Supersymmetric fermions on a graph of seven sites and 13 bonds

Spinless fermions may not occupy both ends of a bond, and the bonds are 1–2, 1–3, 1–4, 2–4, 2–5, 2–6, 3–4, 3–5, 3–6, 4–5, 4–6, 4–7, 5–6. Pᵢ projects on the states with all neighbours of i empty, and H = Σᵢ λᵢ²Pᵢ + Σ λᵢλⱼ(Pᵢc†ᵢcⱼPⱼ + h.c.), the second sum over bonds. Find the lowest eigenvalue E₀, and the particle numbers N at which it occurs, for
  (a) λ = (2, 2, 2, 2, 1, 1, 1)
  (b) λ = (1, 1, 1, 1, 1, 1, 1)
  (c) λ = (3, 2, 2, 3, 3, 3, 2)
  (d) λ = (2, 3, 2, 2, 1, 1, 3)

(a) Q = Σ λᵢcᵢPᵢ has Q² = 0 and QQ† + Q†Q = H. So H ≥ 0, and Q pairs every state of positive energy with one of the other parity. Counting configurations by N gives Witten's index 1 − 7 + 8 − 3 = −1, so E₀ = 0. With kets listing the occupied sites, created in ascending order, Q|i⟩ = λᵢ|∅⟩ and
  Q|15⟩ = −|1⟩ + 2|5⟩; Q|16⟩ = −|1⟩ + 2|6⟩; Q|17⟩ = −|1⟩ + 2|7⟩; Q|23⟩ = −2|2⟩ + 2|3⟩; Q|27⟩ = −|2⟩ + 2|7⟩; Q|37⟩ = −|3⟩ + 2|7⟩; Q|57⟩ = −|5⟩ + |7⟩; Q|67⟩ = −|6⟩ + |7⟩
  Q|157⟩ = |15⟩ − |17⟩ + 2|57⟩; Q|167⟩ = |16⟩ − |17⟩ + 2|67⟩; Q|237⟩ = |23⟩ − 2|27⟩ + 2|37⟩
On N = 1 to 3, Q has the ranks 1, 5, 3, whatever the λ, as rescaling each ket by the product of its λᵢ shows. A sector has as many zero-energy states as configurations, minus the ranks of Q into it and out of it. At N = 1 the number of zero-energy states is 7 − 1 − 5 = 1, namely 4|1⟩ + 4|2⟩ + 4|3⟩ − 15|4⟩ + 2|5⟩ + 2|6⟩ + 2|7⟩. On that state Q gives the coefficients 8 + 8 + 8 − 30 + 2 + 2 + 2 on |∅⟩, and Q† gives −4 + 4 on |15⟩, −4 + 4 on |16⟩, −4 + 4 on |17⟩, −8 + 8 on |23⟩, −4 + 4 on |27⟩, −4 + 4 on |37⟩, −2 + 2 on |57⟩, −2 + 2 on |67⟩. All these sums vanish. So E₀ = 0, and it occurs only at N = 1.

(b) Now
  Q|15⟩ = −|1⟩ + |5⟩; Q|16⟩ = −|1⟩ + |6⟩; Q|17⟩ = −|1⟩ + |7⟩; Q|23⟩ = −|2⟩ + |3⟩; Q|27⟩ = −|2⟩ + |7⟩; Q|37⟩ = −|3⟩ + |7⟩; Q|57⟩ = −|5⟩ + |7⟩; Q|67⟩ = −|6⟩ + |7⟩
  Q|157⟩ = |15⟩ − |17⟩ + |57⟩; Q|167⟩ = |16⟩ − |17⟩ + |67⟩; Q|237⟩ = |23⟩ − |27⟩ + |37⟩
On N = 1 to 3, Q has the ranks 1, 5, 3. At N = 1 the number of zero-energy states is 7 − 1 − 5 = 1, namely |1⟩ + |2⟩ + |3⟩ − 6|4⟩ + |5⟩ + |6⟩ + |7⟩. On that state Q gives the coefficients 1 + 1 + 1 − 6 + 1 + 1 + 1 on |∅⟩, and Q† gives −1 + 1 on |15⟩, −1 + 1 on |16⟩, −1 + 1 on |17⟩, −1 + 1 on |23⟩, −1 + 1 on |27⟩, −1 + 1 on |37⟩, −1 + 1 on |57⟩, −1 + 1 on |67⟩. All these sums vanish. So E₀ = 0, and it occurs only at N = 1.

(c) Now
  Q|15⟩ = −3|1⟩ + 3|5⟩; Q|16⟩ = −3|1⟩ + 3|6⟩; Q|17⟩ = −2|1⟩ + 3|7⟩; Q|23⟩ = −2|2⟩ + 2|3⟩; Q|27⟩ = −2|2⟩ + 2|7⟩; Q|37⟩ = −2|3⟩ + 2|7⟩; Q|57⟩ = −2|5⟩ + 3|7⟩; Q|67⟩ = −2|6⟩ + 3|7⟩
  Q|157⟩ = 2|15⟩ − 3|17⟩ + 3|57⟩; Q|167⟩ = 2|16⟩ − 3|17⟩ + 3|67⟩; Q|237⟩ = 2|23⟩ − 2|27⟩ + 2|37⟩
On N = 1 to 3, Q has the ranks 1, 5, 3. At N = 1 the number of zero-energy states is 7 − 1 − 5 = 1, namely 3|1⟩ + 2|2⟩ + 2|3⟩ − 13|4⟩ + 3|5⟩ + 3|6⟩ + 2|7⟩. On that state Q gives the coefficients 9 + 4 + 4 − 39 + 9 + 9 + 4 on |∅⟩, and Q† gives −9 + 9 on |15⟩, −9 + 9 on |16⟩, −6 + 6 on |17⟩, −4 + 4 on |23⟩, −4 + 4 on |27⟩, −4 + 4 on |37⟩, −6 + 6 on |57⟩, −6 + 6 on |67⟩. All these sums vanish. So E₀ = 0, and it occurs only at N = 1.

(d) Now
  Q|15⟩ = −|1⟩ + 2|5⟩; Q|16⟩ = −|1⟩ + 2|6⟩; Q|17⟩ = −3|1⟩ + 2|7⟩; Q|23⟩ = −2|2⟩ + 3|3⟩; Q|27⟩ = −3|2⟩ + 3|7⟩; Q|37⟩ = −3|3⟩ + 2|7⟩; Q|57⟩ = −3|5⟩ + |7⟩; Q|67⟩ = −3|6⟩ + |7⟩
  Q|157⟩ = 3|15⟩ − |17⟩ + 2|57⟩; Q|167⟩ = 3|16⟩ − |17⟩ + 2|67⟩; Q|237⟩ = 3|23⟩ − 2|27⟩ + 3|37⟩
On N = 1 to 3, Q has the ranks 1, 5, 3. At N = 1 the number of zero-energy states is 7 − 1 − 5 = 1, namely 2|1⟩ + 3|2⟩ + 2|3⟩ − 14|4⟩ + |5⟩ + |6⟩ + 3|7⟩. On that state Q gives the coefficients 4 + 9 + 4 − 28 + 1 + 1 + 9 on |∅⟩, and Q† gives −2 + 2 on |15⟩, −2 + 2 on |16⟩, −6 + 6 on |17⟩, −6 + 6 on |23⟩, −9 + 9 on |27⟩, −6 + 6 on |37⟩, −3 + 3 on |57⟩, −3 + 3 on |67⟩. All these sums vanish. So E₀ = 0, and it occurs only at N = 1.